Bounds on the charge gap of an acyclic C₁₀H₁₂ non-Kekulé diradical in the Hubbard model

The molecule is C₁₀H₁₂, with the SMILES [CH2]C([CH2])=CC=CC=CC=C. Its 10 carbons, numbered in that order, have one π orbital each, and the nine bonds are 1–2–3, 4–5–…–10 and 2–4. The Hamiltonian is H = −t Σ hᵢⱼ + U Σ nᵢ↑nᵢ↓, where hᵢⱼ = Σσ (c†ᵢσ cⱼσ + h.c.) hops along a bond. Here t = 1 and U = 2, so energies are in units of t.

E(N) is the lowest energy of this finite lattice model with N π electrons and any spin. We bound Δ = E(11) + E(9) − 2E(10), the model's ionization energy less its electron affinity.

Bounds are rounded outwards (lower ones down, upper ones up). Differences and percentages come from the printed numbers.

The Hückel levels are ±1.9696, ±1.7321, ±1.2856, ±0.6840 and 0 (twice), so 10 free electrons leave an open shell, with two in the two orbitals at 0. The graph is bipartite, so particle–hole symmetry gives E(11) = E(9) + 2.

energy | N = 9 | N = 10 | N = 11 | second difference
free electrons | −11.3426 | −11.3426 | −11.3426 | 0.0000
least interaction energy | 0 | 0 | 2 | 2
best determinant found (upper bounds) | −7.633 | −6.976 | −5.633 | 0.686
Lanczos vector (upper bounds) | −8.225 | −7.514 | −6.225 | 0.578

The Lanczos vectors have spins 1/2, 1 and 1/2. To prove Δ > 0, lower bounds on E(9) and E(11) must add up to more than 2×(−7.514) = −15.028. For each N we minimize ⟨H⟩ over moments for which ⟨A†B⟩ is a positive semidefinite matrix and ⟨A†(Σnᵢ − N)⟩ = 0, averaging over the symmetry (1↔3), and verify the dual solution in interval arithmetic. For N = 9 and 11 every multiplet has a member with total Sᶻ = ½, so that is fixed too. Rung 0 draws A and B from 1, cᵢσ, nᵢ, nᵢ↑nᵢ↓, cᵢ↑cᵢ↓ and the spins Sᵢ, and each later rung adds a family, all together with adjoints, spin-rotated images and i ↔ j.

rung | added | most moments | seconds | E(9) ≥ | E(10) ≥ | E(11) ≥ | Δ ≥ | Δ ≤
0 | – | 505 | 0.9 | −11.343 | −11.343 | −9.343 | −5.658 | 8.236
1 | nᵢ↓cᵢ↑ on the 10 atoms | 725 | 1.2 | −8.760 | −8.124 | −6.760 | −0.492 | 1.798
2 | Sᶻᵢcⱼ↑ + S⁻ᵢcⱼ↓ on the 9 bonds | 1419 | 6.1 | −8.467 | −7.757 | −6.467 | 0.094 | 1.064
3 | Sᶻᵢcₖ↑ + S⁻ᵢcₖ↓ on the 9 pairs i, k two bonds apart | 2487 | 21 | −8.363 | −7.661 | −6.363 | 0.302 | 0.872
4 | nᵢcⱼ↑ on the 9 bonds | 3829 | 64 | −8.339 | −7.652 | −6.339 | 0.350 | 0.854

Rung 2 is the first to prove Δ > 0. By the last, 10 electrons are favoured over both 9 and 11 for every chemical potential between −7.514 + 8.339 = 0.825 and −6.339 + 7.514 = 1.175. The last brackets on the three energies are 0.114, 0.138 and 0.114 wide, which makes that on Δ 0.504 wide, or 87% of the trial states' |Δ|.

Rung 3 gives these bounds when it is told less about the sector.

rung 3 with | E(9) ≥ | E(10) ≥ | E(11) ≥ | Δ ≥ | Δ ≤
no condition on Sᶻ | −8.375 | −7.661 | −6.375 | 0.278 | 0.872
only ⟨Σnᵢ⟩ = N | −8.375 | −7.661 | −6.375 | 0.278 | 0.872

These are some of the last rung's uncertified moments, with the symmetry-averaged trial states' in brackets.

moment | N = 9 | N = 10 | N = 11
⟨n₁⟩ | 0.921 (0.953) | 1.000 (1.000) | 1.079 (1.047)
⟨n₂⟩ | 0.939 (0.964) | 1.000 (1.000) | 1.061 (1.036)
⟨n₄⟩ | 0.858 (0.830) | 1.000 (1.000) | 1.142 (1.171)
⟨n₅⟩ | 0.916 (0.925) | 1.000 (1.000) | 1.084 (1.075)
⟨n₆⟩ | 0.848 (0.812) | 1.000 (1.000) | 1.152 (1.188)
⟨n₇⟩ | 0.912 (0.921) | 1.000 (1.000) | 1.088 (1.079)
⟨n₈⟩ | 0.855 (0.826) | 1.000 (1.000) | 1.145 (1.174)
Σ⟨nᵢ↑nᵢ↓⟩ | 1.131 (1.220) | 1.468 (1.528) | 2.131 (2.220)

For other values of U rung 3 gives:

U | E(9) | E(10) | E(11) | Δ ≥ | trial Δ | Δ ≤
1 | [−9.651, −9.607] | [−9.311, −9.235] | [−8.651, −8.607] | 0.168 | 0.256 | 0.408
4 | [−6.668, −6.322] | [−5.362, −5.144] | [−2.668, −2.322] | 0.952 | 1.644 | 2.080
8 | [−5.023, −4.496] | [−3.119, −2.948] | [2.977, 3.504] | 3.850 | 4.904 | 5.246
16 | [−3.863, −3.291] | [−1.621, −1.537] | [12.137, 12.709] | 11.348 | 12.492 | 12.660